Free energy of the hard-core lattice gas on a three-dimensional net with coordination 4 and 8

The infinite net has sites A, B and C in each cell (x,y,z). The bonds are A–A(0,1,0), A–B, A–C(0,0,−1), B–B(1,0,0), B–B(0,1,0), B–B(1,−1,0), B–C, C–C(1,0,0), C–C(0,1,0), C–C(1,−1,0) and their translates, where a bare letter means cell 0. Each site holds n = 0 or 1 particles. The Boltzmann weight has a factor (1 − nᵢnⱼ) for each bond and (1/2)^nᵢ for each site. Z sums these weights on a box of N sites with free boundaries. Bound p = lim (ln Z)/N, which is −βf per site.

Bounds are rounded outwards (lower ones down, upper ones up), and the gaps between them come from the printed numbers.

Label sublattices by x − y mod 3, and give the states 0, 1 independent probabilities (2/3, 1/3) on A₀, B₂ and C₁; (1, 0) on A₁, A₂, B₀, B₁, C₀ and C₂, which breaks no exclusion. By Gibbs–Bogoliubov, p is at least any state's entropy plus its mean log weight, here 0.2122 + (1/9) ln(1/2), so p ≥ 0.1351.

Order the sites by z, then y, then x, then letter, and write the weight as a product of one factor W per site, which depends on that site and on a few earlier ones, its shield. Summing over the last site turns its W into a number R(shield), and so on backwards, so each site multiplies Z by between min R and max R. Moving a positive factor from some sites in one W to their translates in another leaves p unchanged, and can make R more even. Each site is numbered 0, and its shield 1, 2, … is the first k of its list, but always includes those before the semicolon, with which it interacts.
A: A(0,−1,0), C(0,0,−1); B(−1,0,0), B(1,−1,0), B(0,−1,0), C(0,1,−1), B(2,−1,0), C(−1,0,0), C(1,−1,0), C(0,−1,0), C(0,2,−1), C(2,−1,0)
B: A, B(−1,0,0), B(1,−1,0), B(0,−1,0); C(−1,0,0), B(2,−1,0), C(1,−1,0), C(0,−1,0), C(2,−1,0), B(3,−1,0), B(−2,0,0), C(0,1,−1)
C: B, C(−1,0,0), C(1,−1,0), C(0,−1,0); C(2,−1,0), B(−1,0,0), B(2,−1,0), C(3,−1,0), C(−2,0,0), B(1,−1,0), B(3,−1,0), B(−2,0,0)
States that break an exclusion within the shield cannot occur, and are left out.

With nothing moved, only the sites that interact with site 0 matter.
A: W = (1 − n₀n₁)(1 − n₀n₂) · (1/2)^n₀, so R(00) = 1 + 1/2 = 3/2, R(01) = R(10) = R(11) = 1.
B: With the exclusion already obeyed on 2–4 and 3–4, W = (1 − n₀n₁)(1 − n₀n₂)(1 − n₀n₃)(1 − n₀n₄) · (1/2)^n₀, so R(0000) = 1 + 1/2 = 3/2, and otherwise R = 1.
C: With the exclusion already obeyed on 2–4 and 3–4, W = (1 − n₀n₁)(1 − n₀n₂)(1 − n₀n₃)(1 − n₀n₄) · (1/2)^n₀, so R(0000) = 1 + 1/2 = 3/2, and otherwise R = 1.
Hence 1 × 1 × 1 ≤ e^(3p) ≤ 3/2 × 3/2 × 3/2, and 0.000 ≤ p ≤ 0.406.

At k = 2, move factors from 1 of A to 0 of A; 2 of A to 0 of C; 2 of B to 0 of B; 4 of B to 0 of B and 3 of C to 0 of C.
A: W = (1 − n₀n₁)(1 − n₀n₂) · (1/2)^n₀ · (5/6)^(n₀ − n₁ − n₂), so R(00) = 1 + 5/12 = 17/12, R(01) = R(10) = 6/5, R(11) = 36/25.
B: With the exclusion already obeyed on 2–4 and 3–4, W = (1 − n₀n₁)(1 − n₀n₂)(1 − n₀n₃)(1 − n₀n₄) · (1/2)^n₀ · (3/4)^(2n₀ − n₂ − n₄), so R(0000) = 1 + 9/32 = 41/32, R(0010) = R(1000) = R(1010) = 1, and otherwise R = 4/3.
C: With the exclusion already obeyed on 2–4 and 3–4, W = (1 − n₀n₁)(1 − n₀n₂)(1 − n₀n₃)(1 − n₀n₄) · (1/2)^n₀ · (5/6)^n₀ · (3/4)^(n₀ − n₃), so R(0000) = 1 + 5/16 = 21/16, R(0010) = R(0110) = R(1010) = R(1110) = 4/3, and otherwise R = 1.
Hence 6/5 × 1 × 1 ≤ e^(3p) ≤ 36/25 × 4/3 × 4/3, and 0.060 ≤ p ≤ 0.314.

Next, arbitrary moved factors are optimized for each side separately, the lower one by a local search. The upper bound is then the Markov entropy decomposition, which replaces the entropy per site by that of a site given its shield. Gaps are relative to Δ ≈ 0.234, the midpoint of the best bounds.
k | shield states | p ≥ | p ≤ | gap/Δ | time
2 | 24 | 0.222 | 0.278 | 24% | 0.09 s
3 | 28 | 0.222 | 0.278 | 24% | 0.09 s
4 | 36 | 0.222 | 0.278 | 24% | 0.09 s
5 | 50 | 0.222 | 0.258 | 15% | 0.1 s
6 | 74 | 0.222 | 0.243 | 9.0% | 0.1 s
8 | 184 | 0.222 | 0.239 | 7.3% | 0.2 s
10 | 419 | 0.226 | 0.238 | 5.1% | 0.3 s
12 | 1,096 | 0.2297 | 0.2374 | 3.3% | 0.8 s

Adding C(0,1,−1) for A, B(2,−1,0) for B and B(−1,0,0) for C at k = 6 divides the gap by 1.7, while adding B(1,−1,0) for A at k = 4 doesn't change it to the digits shown. The Bethe approximation, 0.2361, is not excluded by the bounds. At k = 10, the upper bound is 0.406 with nothing moved, 0.278 with one-site factors, 0.240 with pairs and 0.238 with triples, as with all factors.

The local distribution that attains the k = 12 upper bound has, uncertified, ⟨nᵢ⟩ = 0.146, against 0.111 in the product state. With the weight (1/2)^(nᵢ) changed to w^(nᵢ), the bounds on p are these.
w | product state ≥ | k = 10 ≥ | k = 10 ≤
1/5 | 0.060 | 0.1268 | 0.1291
1/3 | 0.095 | 0.1776 | 0.1836
2/5 | 0.112 | 0.1985 | 0.2067
1/2 | 0.135 | 0.226 | 0.238
3/5 | 0.156 | 0.250 | 0.266
2/3 | 0.170 | 0.264 | 0.283
4/5 | 0.195 | 0.290 | 0.315